A decomino in the magnetic field B = 2

· ■ ■ ■ ■
■ ■ ■ · ·
■ ■ ■ · ·

These unit squares have the origin at the picture's lower left corner. Bound the lowest eigenvalue λ₁ of the continuum (−i∇ − A)², with curl A = B and hard walls.

Bounds, including that on |A|, are rounded outwards (lower ones down, upper ones up). Percentages come from the printed bounds.

The flux is 2×10/2π = 3.18 quanta. Take A = B(0.1x − 0.6y + 0.7, 0.4x − 0.1y − 0.7).

hull corner | A/B | squared
(0, 0) | (0.7, −0.7) | 0.98
(3, 0) | (1, 0.5) | 1.25
(5, 2) | (0, 1.1) | 1.21
(5, 3) | (−0.6, 1) | 1.36
(1, 3) | (−1, −0.6) | 1.36
(0, 2) | (−0.5, −0.9) | 1.06

So |A| ≤ 1.17B, and by the triangle inequality no √λₙ moves faster than 1.17 per unit of B. If the bound so carried for level n exceeds Ritz value n − 1, Lehmann–Goerisch restores tight lower bounds below n. Each step thus spends at least one level. At B = 0, where Lehmann–Goerisch starts the chain from Liu's bound on a higher level, 2.6968 ≤ λ₁ ≤ 2.6971. Each row carries one bound to the next field, checks it against the Ritz value below it, and encloses λ₁ there.

at the old B | new B | carried bound | Ritz | λ₁
λ₂₃ ≥ 39.02 | 0.1 | (√39.02 − 0.117)² ≥ 37.57 | λ₂₂ ≤ 36.76 | 2.697 to 2.699
λ₂₁ ≥ 35.79 | 0.12 | (√35.79 − 0.0234)² ≥ 35.51 | λ₂₀ ≤ 34.98 | 2.698 to 2.699
λ₂₀ ≥ 34.68 | 0.4 | (√34.68 − 0.3276)² ≥ 30.92 | λ₁₉ ≤ 30.57 | 2.715 to 2.716
λ₁₇ ≥ 29.44 | 0.46 | (√29.44 − 0.0702)² ≥ 28.68 | λ₁₆ ≤ 28.34 | 2.721 to 2.722
λ₁₆ ≥ 28.14 | 0.68 | (√28.14 − 0.2574)² ≥ 25.47 | λ₁₅ ≤ 25.27 | 2.750 to 2.751
λ₁₄ ≥ 24.68 | 0.84 | (√24.68 − 0.1872)² ≥ 22.85 | λ₁₃ ≤ 22.64 | 2.778 to 2.780
λ₁₃ ≥ 22.48 | 0.96 | (√22.48 − 0.1404)² ≥ 21.16 | λ₁₂ ≤ 20.93 | 2.803 to 2.804
λ₁₂ ≥ 20.87 | 1.02 | (√20.87 − 0.0702)² ≥ 20.23 | λ₁₁ ≤ 19.98 | 2.817 to 2.818
λ₁₁ ≥ 19.89 | 1.18 | (√19.89 − 0.1872)² ≥ 18.25 | λ₁₀ ≤ 18.07 | 2.857 to 2.859
λ₁₀ ≥ 18.03 | 1.32 | (√18.03 − 0.1638)² ≥ 16.66 | λ₉ ≤ 16.52 | 2.897 to 2.899
λ₉ ≥ 16.45 | 1.48 | (√16.45 − 0.1872)² ≥ 14.96 | λ₈ ≤ 14.74 | 2.948 to 2.950
λ₈ ≥ 14.71 | 1.62 | (√14.71 − 0.1638)² ≥ 13.48 | λ₇ ≤ 13.41 | 2.998 to 2.999
λ₇ ≥ 13.29 | 1.78 | (√13.29 − 0.1872)² ≥ 11.96 | λ₆ ≤ 11.76 | 3.059 to 3.060
λ₆ ≥ 11.73 | 1.86 | (√11.73 − 0.0936)² ≥ 11.09 | λ₅ ≤ 10.91 | 3.091 to 3.092
λ₅ ≥ 10.88 | 1.98 | (√10.88 − 0.1404)² ≥ 9.973 | λ₄ ≤ 9.799 | 3.143 to 3.144
λ₄ ≥ 9.745 | 2 | (√9.745 − 0.0234)² ≥ 9.599 | λ₃ ≤ 7.351 | 3.15185 to 3.15211

After 16 steps with 1041 quintic functions (6.6 s), 3.15185 ≤ λ₁ ≤ 3.15211, a width of 0.057% of the magnetic shift, which is about 3.15211 − 2.6968 = 0.45531. Also 5.097 ≤ λ₂ ≤ 5.099 and 7.349 ≤ λ₃ ≤ 7.351. The Landau bound λ₁ ≥ B reaches 63% of λ₁, and the diamagnetic bound, which is the field-free 2.6968, reaches 86%. Uncertified, the field-free state has the position covariance C ≈ [0.271, 0.070; 0.070, 0.277], so its shift B² det C/tr C ≈ 0.512 in the best linear gauge is 1.12 times the true one.